Order of two Bloch levels at Γ in a body-centred cubic lattice with space group Ia3̄

A particle in the infinite continuum has H = −∇² + V, with

V = 6 C₁
C₁ = cos 3x sin y sin 2z + cyclic

Lengths are in units of a/2π and energies of (2πħ/a)²/2m, for a cube of side a. Reciprocal vectors G = (h, j, l) have integer entries with h + j + l even, and |G|² = h² + j² + l².

At Bloch vector k = (0, 0, 0), sector A is even under (x, y, z) → (z, −x, −y + π), and odd under (−x, y, z + π). Sector B is even under (x, y + π, −z) and (x + π, −y, z), and odd under (−x, y, z + π). Bound their lowest levels, E_A and E_B, and Δ = E_B − E_A. “+ cyclic” adds the two images, under x → y → z → x, of all the terms before it in its sum.

Bounds and percentage ranges are rounded outwards (lower limits down, upper ones up). Percentages, and bounds on Δ for this V, come from the printed numbers.

Term by term V ≥ −(6×3) = −18, and subdividing the cell proves V ≥ v = −13.7.

Sector A has symmetrized waves of kinetic energy 2, 6, 10, …, of which 23 are needed.

function | kinetic energy t | mean square
f₁ = sin(x + y) + sin(x − y) + cyclic | 2 | 3
f₂ = cos 2x sin y cos z + cyclic | 6 | 3/8
f₃ = sin(3x + y) + sin(3x − y) + cyclic | 10 | 3
f₄ = sin(3x + z) − sin(3x − z) + cyclic | 10 | 3
f₅ = sin 2x sin 2y sin 2z | 12 | 1/8
f₆ = cos 3x cos 2y sin z + cyclic | 14 | 3/8
f₇ = cos 4x sin y cos z + cyclic | 18 | 3/8
f₈ = sin(3x + 3y) + sin(3x − 3y) + cyclic | 18 | 3
f₉ = sin 3x cos 3y cos 2z + cyclic | 22 | 3/8
f₁₀ = sin 4x sin 2y sin 2z + cyclic | 24 | 3/8
f₁₁ = sin(5x + y) + sin(5x − y) + cyclic | 26 | 3
f₁₂ = sin(5x + z) − sin(5x − z) + cyclic | 26 | 3
f₁₃ = cos 4x sin y cos 3z + cyclic | 26 | 3/8
f₁₄ = cos 5x cos 2y sin z + cyclic | 30 | 3/8
f₁₅ = sin 5x cos y cos 2z + cyclic | 30 | 3/8
f₁₆ = sin 4x sin 4y sin 2z + cyclic | 36 | 3/8
f₁₇ = cos 6x sin y cos z + cyclic | 38 | 3/8
f₁₈ = cos 6x sin 3y cos z + cyclic | 46 | 3/8
f₁₉ = cos 6x sin y cos 3z + cyclic | 46 | 3/8
f₂₀ = sin 4x sin 4y sin 4z | 48 | 1/8
f₂₁ = sin(5x + 5y) + sin(5x − 5y) + cyclic | 50 | 3
f₂₂ = cos 6x sin 3y cos 3z + cyclic | 54 | 3/8
f₂₃ = sin 5x cos 5y cos 2z + cyclic | 54 | 3/8

C₁f₁ = (1/2) f₂ + (1/4) f₄ − (3/2) f₅ − f₆ + (1/2) f₇ + (1/4) f₈ − (1/2) f₉ + (1/2) f₁₀ − (1/2) f₁₃
Vf₁ = 3 f₂ + 1.5 f₄ − 9 f₅ − 6 f₆ + 3 f₇ + 1.5 f₈ − 3 f₉ + 3 f₁₀ − 3 f₁₃
C₁f₆ = −(1/8) f₁ + (1/8) f₂ + (1/16) f₃ + (1/16) f₄ − (1/16) f₈ + (1/8) f₁₀ + (1/16) f₁₁ − (1/16) f₁₂ + (1/8) f₁₄ − (1/8) f₁₅ − (1/4) f₁₆ − (1/8) f₁₇ + (1/8) f₁₈ + (1/8) f₁₉ + (3/8) f₂₀ + (1/16) f₂₁ − (1/8) f₂₂ − (1/8) f₂₃
Vf₆ = −0.75 f₁ + 0.75 f₂ + 0.375 f₃ + 0.375 f₄ − 0.375 f₈ + 0.75 f₁₀ + 0.375 f₁₁ − 0.375 f₁₂ + 0.75 f₁₄ − 0.75 f₁₅ − 1.5 f₁₆ − 0.75 f₁₇ + 0.75 f₁₈ + 0.75 f₁₉ + 2.25 f₂₀ + 0.375 f₂₁ − 0.75 f₂₂ − 0.75 f₂₃

So f₁ has energy θ = 2, and squared couplings (after normalization) w₂ = 3²/8 = 1.125, w₄ = 1.5² = 2.25, w₅ = 9²/24 = 3.375, w₆ = 6²/8 = 4.5, w₇ = 3²/8 = 1.125, w₈ = 1.5² = 2.25, w₉ = 3²/8 = 1.125, w₁₀ = 3²/8 = 1.125 and w₁₃ = 3²/8 = 1.125. Orthogonal to f₁ and f₆, H ≥ t + v ≥ 6 − 13.7 = −7.7. So E = −7.9 is a lower bound if the Schur complement of H − E on f₁ and f₆ is nonnegative. Each other function lowers that by at most the product of its couplings over t + v − E, which leaves 3 × [[a, b], [b, c]], with
a = 9.9 − 1.125/0.2 − 2.25/4.2 − 3.375/6.2 − 3.375/12.2 − 1.125/16.2 − 1.125/18.2 − 1.125/20.2 ≥ 2.731
c = 2.7375 − 0.0703125/0.2 − 0.28125/4.2 − 0.140625/12.2 − 0.0703125/18.2 − 0.28125/20.2 − 0.140625/24.2 − 0.28125/30.2 − 0.0703125/32.2 − 0.140625/40.2 − 0.2109375/42.2 − 0.140625/44.2 − 0.140625/48.2 ≥ 2.257
|b| = |−0.75 − 0.28125/0.2 − 0.5625/4.2 + 0.5625/12.2 − 0.28125/18.2| ≤ 2.26
As a > 0 and ac ≥ b², E_A ≥ −7.9. From above, f₁ + u f₆ has energy (2 − 1.5 u + 1.75 u²)/(1 + 0.125 u²), and u = 0.49 gives E_A ≤ 1.64.

Sector B starts at t = 2, 4, 6, …, of which 18 are needed.

function | t | mean square
g₁ = cos y sin z | 2 | 1/4
g₂ = sin x sin y sin 2z | 6 | 1/8
g₃ = sin 2x cos 2y | 8 | 1/4
g₄ = sin 2x cos 2y cos 2z | 12 | 1/8
g₅ = cos 3x sin 2y cos z | 14 | 1/8
g₆ = sin x sin 3y sin 2z | 14 | 1/8
g₇ = cos 4x cos y sin z | 18 | 1/8
g₈ = sin x sin y sin 4z | 18 | 1/8
g₉ = sin 2x cos 4y | 20 | 1/4
g₁₀ = cos 3x sin 2y cos 3z | 22 | 1/8
g₁₁ = sin 2x cos 4y cos 2z | 24 | 1/8
g₁₂ = cos x sin 4y cos 3z | 26 | 1/8
g₁₃ = sin x sin 3y sin 4z | 26 | 1/8
g₁₄ = cos 5y sin z | 26 | 1/4
g₁₅ = sin 5x sin y sin 2z | 30 | 1/8
g₁₆ = cos 3x sin 4y cos 3z | 34 | 1/8
g₁₇ = sin 5x sin 3y sin 2z | 38 | 1/8
g₁₈ = cos 4x cos 5y sin z | 42 | 1/8

C₁g₁ = −(1/4) g₂ + (1/4) g₃ − (1/4) g₄ + (1/4) g₅ − (1/4) g₆ + (1/4) g₈ + (1/4) g₉ − (1/4) g₁₀ − (1/4) g₁₁ + (1/4) g₁₃
Vg₁ = −1.5 g₂ + 1.5 g₃ − 1.5 g₄ + 1.5 g₅ − 1.5 g₆ + 1.5 g₈ + 1.5 g₉ − 1.5 g₁₀ − 1.5 g₁₁ + 1.5 g₁₃
C₁g₃ = (1/4) g₁ + (1/4) g₂ − (1/4) g₆ − (1/4) g₇ + (1/4) g₁₂ + (1/4) g₁₄ − (1/4) g₁₅ − (1/4) g₁₆ + (1/4) g₁₇ − (1/4) g₁₈
Vg₃ = 1.5 g₁ + 1.5 g₂ − 1.5 g₆ − 1.5 g₇ + 1.5 g₁₂ + 1.5 g₁₄ − 1.5 g₁₅ − 1.5 g₁₆ + 1.5 g₁₇ − 1.5 g₁₈

Here θ = 2, and w₂ = 1.5²/2 = 1.125, w₃ = 1.5² = 2.25, w₄ = 1.5²/2 = 1.125, w₅ = 1.5²/2 = 1.125, w₆ = 1.5²/2 = 1.125, w₈ = 1.5²/2 = 1.125, w₉ = 1.5² = 2.25, w₁₀ = 1.5²/2 = 1.125, w₁₁ = 1.5²/2 = 1.125 and w₁₃ = 1.5²/2 = 1.125. Keeping g₁ and g₃, with E = −9.71 below 4 − 13.7:
a = 11.71 − 1.125/2.01 − 1.125/8.01 − 2.25/10.01 − 1.125/14.01 − 2.25/16.01 − 1.125/18.01 − 1.125/20.01 − 1.125/22.01 ≥ 10.394
c = 17.71 − 1.125/2.01 − 1.125/10.01 − 1.125/14.01 − 3.375/22.01 − 1.125/26.01 − 1.125/30.01 − 1.125/34.01 − 1.125/38.01 ≥ 16.66
|b| = |1.5 + 1.125/2.01 − 1.125/10.01| ≤ 1.948
As a > 0 and ac ≥ b², E_B ≥ −9.71. From above, g₁ + u g₃ has energy (2 + 3 u + 8 u²)/(1 + u²), and u = −0.24 gives E_B ≤ 1.65.

So far −11.35 ≤ Δ ≤ 9.55, which leaves the order open. Now let P project on a sector's n functions of least kinetic energy, listed above or not. Ritz's upper bound ignores the rest. Schur's lower bound keeps the couplings to them, but lowers V to −13.7 among them. Aronszajn's lowers W = V + 13.7 ≥ 0 to WP(PWP)⁻¹PW, and also bounds the second level, which Temple's inequality needs.

sector | n | Ritz (upper) | Schur | Aronszajn | Temple | (upper − best lower)/splitting | time
A | 1 | 2.00 | −7.85 | −7.74 | no bound | 3608% | 4 ms
A | 4 | 1.25 | −3.72 | −2.88 | no bound | 1530% | 4 ms
A | 9 | 0.23 | −0.51 | −0.43 | −2.26 | 244% | 5 ms
A | 20 | −0.114 | −0.202 | −0.196 | −0.652 | 30% | 6 ms
A | 47 | −0.1746 | −0.1768 | −0.1767 | −0.2027 | 0.78% | 11 ms
A | 107 | −0.1764260 | −0.1764322 | −0.1764321 | −0.1765747 | 0.0023% | 32 ms
A | 244 | −0.17643154 | −0.17643155 | −0.17643157 | −0.17643165 | 3.7×10⁻⁶% | 0.1 s
B | 1 | 2.00 | −9.71 | −9.71 | no bound | 4337% | 4 ms
B | 5 | 1.64 | −6.21 | −5.88 | no bound | 2785% | 5 ms
B | 16 | 0.82 | −0.88 | −0.58 | −20.07 | 519% | 7 ms
B | 39 | 0.24 | 0.00 | 0.03 | −2.19 | 78% | 13 ms
B | 94 | 0.103 | 0.091 | 0.091 | −0.151 | 4.4% | 37 ms
B | 214 | 0.09363 | 0.09349 | 0.09349 | 0.08778 | 0.052% | 0.2 s

Hence 0.26992154 ≤ Δ ≤ 0.27006155, and A is lower. The table's percentages take the splitting as 0.269991545.

First-order perturbation theory gives Δ = 0, missing the splitting. Second order gives 2 − 1.125/4 − 2.25/8 − 3.375/10 − 4.5/12 − 3.375/16 − 1.125/20 − 1.125/22 − 1.125/24 ≈ 0.3598 for A, which is provably too high, by about 199% of |Δ|. For B it gives 2 − 1.125/4 − 2.25/6 − 1.125/10 − 2.25/12 − 1.125/16 − 2.25/18 − 1.125/20 − 1.125/22 − 1.125/24 ≈ 0.6942, which is provably too high, by 222% to 223% of |Δ|.

With λV in place of V, the two unrounded second-order sums predict Δ ≈ 0.3344 λ².

λ | predicted | certified Δ
−1 | 0.334 | [0.0382, 0.0383]
0.25 | 0.0209 | [0.0270, 0.0271]
0.5 | 0.0836 | [0.120, 0.121]
1 | 0.334 | [0.269, 0.271]
2 | 1.34 | [0.0703, 0.0717]
4 | 5.35 | [−0.012, 0.034]